A one-dimensional complex ABCD with contact forces

The real line holds one particle A of mass 9 and charge −1, one particle B of mass 1 and charge 1, one particle C of mass 9 and charge 1 and one particle D of mass 1 and charge −1. H = Σpᵢ²/2mᵢ + Σgᵢⱼδ(xᵢ − xⱼ) over six pairs (ħ = 1), with the charges' products g(AB) = −1, g(AC) = −1, g(AD) = 1, g(BC) = 1, g(BD) = −1 and g(CD) = −1. Is ABCD stable, and where is the bottom E of its spectrum?

Decimal bounds, including those on the margin of stability, are rounded outwards (lower ones down, upper ones up). Percentages come from the printed bounds.

A pair of reduced mass μ has the cusp exp(−κ|x|), with κ = −μg: κ(AB) = 1 × 9/10 = 9/10, κ(AC) = 1 × 9/2 = 9/2, κ(AD) = −1 × 9/10 = −9/10, κ(BC) = −1 × 9/10 = −9/10, κ(BD) = 1 × 1/2 = 1/2 and κ(CD) = 1 × 9/10 = 9/10. So AB is bound at −½ × 9/10 × 1 = −9/20, AC is bound at −½ × 9/2 × 1 = −9/4, BD is bound at −½ × 1/2 × 1 = −1/4 and CD is bound at −½ × 9/10 × 1 = −9/20.

Hall–Post: the internal kinetic energy is the sum of the pairs' relative ones with weights (mᵢ + mⱼ)/20, and each weight divides that pair's energy. Dropping the AD and BC repulsion leaves E ≥ −(9/20)/(1/2) − (9/4)/(9/10) − (1/4)/(1/10) − (9/20)/(1/2) = −34/5 = −6.8000.

Barta: E is at least the least Hψ/ψ of any positive ψ. The product ψ of the six cusps cancels every δ, and decays in each gap at the rate a = Σκ of the pairs spanning it. With vᵢ = −∂ᵢ ln ψ/mᵢ, the twelve orderings up to reflection have
ordering | a | v | Hψ/ψ = −Σ½mv²
ABCD | 9/2, 16/5, 1/2 | −1/2, 13/10, 3/10, 1/2 | −5/2
ABDC | 9/2, 16/5, 9/2 | −1/2, 13/10, −13/10, 1/2 | −197/50
ACBD | 9/2, 0, 1/2 | −1/2, 1/2, −1/2, 1/2 | −5/2
ACDB | 9/2, 0, 1/2 | −1/2, 1/2, −1/2, 1/2 | −5/2
ADBC | 9/2, 34/5, 9/2 | −1/2, −23/10, 23/10, 1/2 | −377/50
ADCB | 9/2, 34/5, 1/2 | −1/2, −23/10, 7/10, 1/2 | −61/10
BACD | 1/2, 16/5, 1/2 | −1/2, −3/10, 3/10, 1/2 | −53/50
BADC | 1/2, 16/5, 9/2 | −1/2, −3/10, −13/10, 1/2 | −5/2
BCAD | 1/2, 34/5, 1/2 | −1/2, −7/10, 7/10, 1/2 | −233/50
BDAC | 1/2, 0, 9/2 | −1/2, 1/2, −1/2, 1/2 | −5/2
CABD | 9/2, 0, 1/2 | −1/2, 1/2, −1/2, 1/2 | −5/2
CBAD | 9/2, 34/5, 1/2 | −1/2, −23/10, 7/10, 1/2 | −61/10
The least value, in ADBC, proves E ≥ −377/50 = −7.5400. The rate between AC and BD is 0, so ψ is not normalizable and is no trial state.

The v need not be a gradient. Squaring ∂ᵢ + mᵢvᵢ proves E ≥ −max Σ½mv² whenever the separation speeds of two neighbours, before and after their exchange, add up to at least −2g: 2 for AB, 2 for AC, −2 for AD, −2 for BC, 2 for BD and 2 for CD. The optimum rounds to this, with v reversed and negated in mirror images.
ordering | v | Σ½mv²
ABCD | −0.48, 1.26, 0.22, 1.1 | 2.6534
ABDC | −0.5, 0.62, −0.63, 0.49 | 2.5961
ACBD | −0.51, 0.48, −0.48, 0.77 | 2.6189
ACDB | −0.56, 0.45, 0.07, 0.82 | 2.6611
ADBC | 0, −1.62, 1.63, 0.01 | 2.6411
ADCB | −0.1, −2.05, 0.33, 0 | 2.6363
BACD | −0.74, −0.48, 0.48, 0.74 | 2.6212
BADC | −1.1, −0.22, −1.26, 0.48 | 2.6534
BCAD | −0.47, −0.52, 0.52, 0.47 | 2.6545
BDAC | −0.77, 0.48, −0.48, 0.51 | 2.6189
CABD | −0.56, 0.45, 0.07, 0.82 | 2.6611
CBAD | −0.1, −2.05, 0.33, 0 | 2.6363
In ACBD, for instance, AC has 0.99 + 1.01 = 2 with CABD, CB has −0.96 − 1.04 = −2 with ABCD and BD has 1.25 + 0.75 = 2 with ACDB. Hence E ≥ −2.6611.

For an upper bound, let the rate in a gap depend freely on the two groups that it separates: a = 4.6 for A–BCD, 0.64 for B–ACD, 4.6 for C–ABD, 0.64 for D–ABC, 4 for AB–CD, 0.29 for AC–BD and 6.1 for AD–BC.
ordering | probability | v | Σ½mv² | contacts Σga
ABCD | 0.0142 | −23/45, 0.6, 28/75, 0.64 | 2.188 | −4.6 + 4 − 0.64 = −1.24
ABDC | 0.0020 | −23/45, 0.6, −0.6, 23/45 | 2.711 | −4.6 − 4 − 4.6 = −13.2
ACBD | 0.1953 | −23/45, 431/900, −0.35, 0.64 | 2.474 | −4.6 + 0.29 − 0.64 = −4.95
ACDB | 0.1953 | −23/45, 431/900, −0.35, 0.64 | 2.474 | −4.6 − 0.29 − 0.64 = −5.53
ADBC | 0.0013 | −23/45, −1.5, 1.5, 23/45 | 4.601 | 4.6 − 6.1 + 4.6 = 3.1
ADCB | 0.0093 | −23/45, −1.5, 91/150, 0.64 | 4.162 | 4.6 − 6.1 + 0.64 = −0.86
BACD | 0.1018 | −0.64, −28/75, 28/75, 0.64 | 1.664 | −0.64 − 4 − 0.64 = −5.28
BADC | 0.0142 | −0.64, −28/75, −0.6, 23/45 | 2.188 | −0.64 + 4 − 4.6 = −1.24
BCAD | 0.0667 | −0.64, −91/150, 91/150, 0.64 | 3.722 | 0.64 − 6.1 + 0.64 = −4.82
BDAC | 0.1953 | −0.64, 0.35, −431/900, 23/45 | 2.474 | −0.64 + 0.29 − 4.6 = −4.95
CABD | 0.1953 | −23/45, 431/900, −0.35, 0.64 | 2.474 | −4.6 − 0.29 − 0.64 = −5.53
CBAD | 0.0093 | −23/45, −1.5, 91/150, 0.64 | 4.162 | 4.6 − 6.1 + 0.64 = −0.86
The unrounded entries give E ≤ −2.5253, and sums of 3, 8 and 24 such functions give −2.5304, −2.5437 and −2.5505 (1.3 s).

Against E ≤ −2.5505, relative gaps are 167% for Hall–Post, 196% for Barta and 3.5% for the unrounded v, whose bound is −2.6389 (30 ms). Dropping the AD repulsion lowers that to −3.173. Dropping the BC repulsion lowers that to −3.173. Uncertified, the optimum's multipliers (and the trial state) give probability 0.161 (0.185) to ACDB, 0.161 (0.184) to CABD and 0.173 (0.178) to ACBD, the trial state's three likeliest orderings, while ⟨δ⟩ is 0.47 (0.32) for AB, 4.16 (4.42) for AC, 0.19 (0.24) for AD, 0.19 (0.24) for BC, 0.56 (0.51) for BD and 0.47 (0.32) for CD.

The same bound on the fragments gives thresholds of −5/2 for AC + BD, at least −2.2836 for B + ACD, at least −2.2836 for D + ABC, −9/10 for AB + CD, at least −0.7040 for A + BCD, at least −0.7040 for C + ABD and 0 for AD + BC. So ABCD is stable, by at least 0.0505 and at most 0.1389, against AC + BD.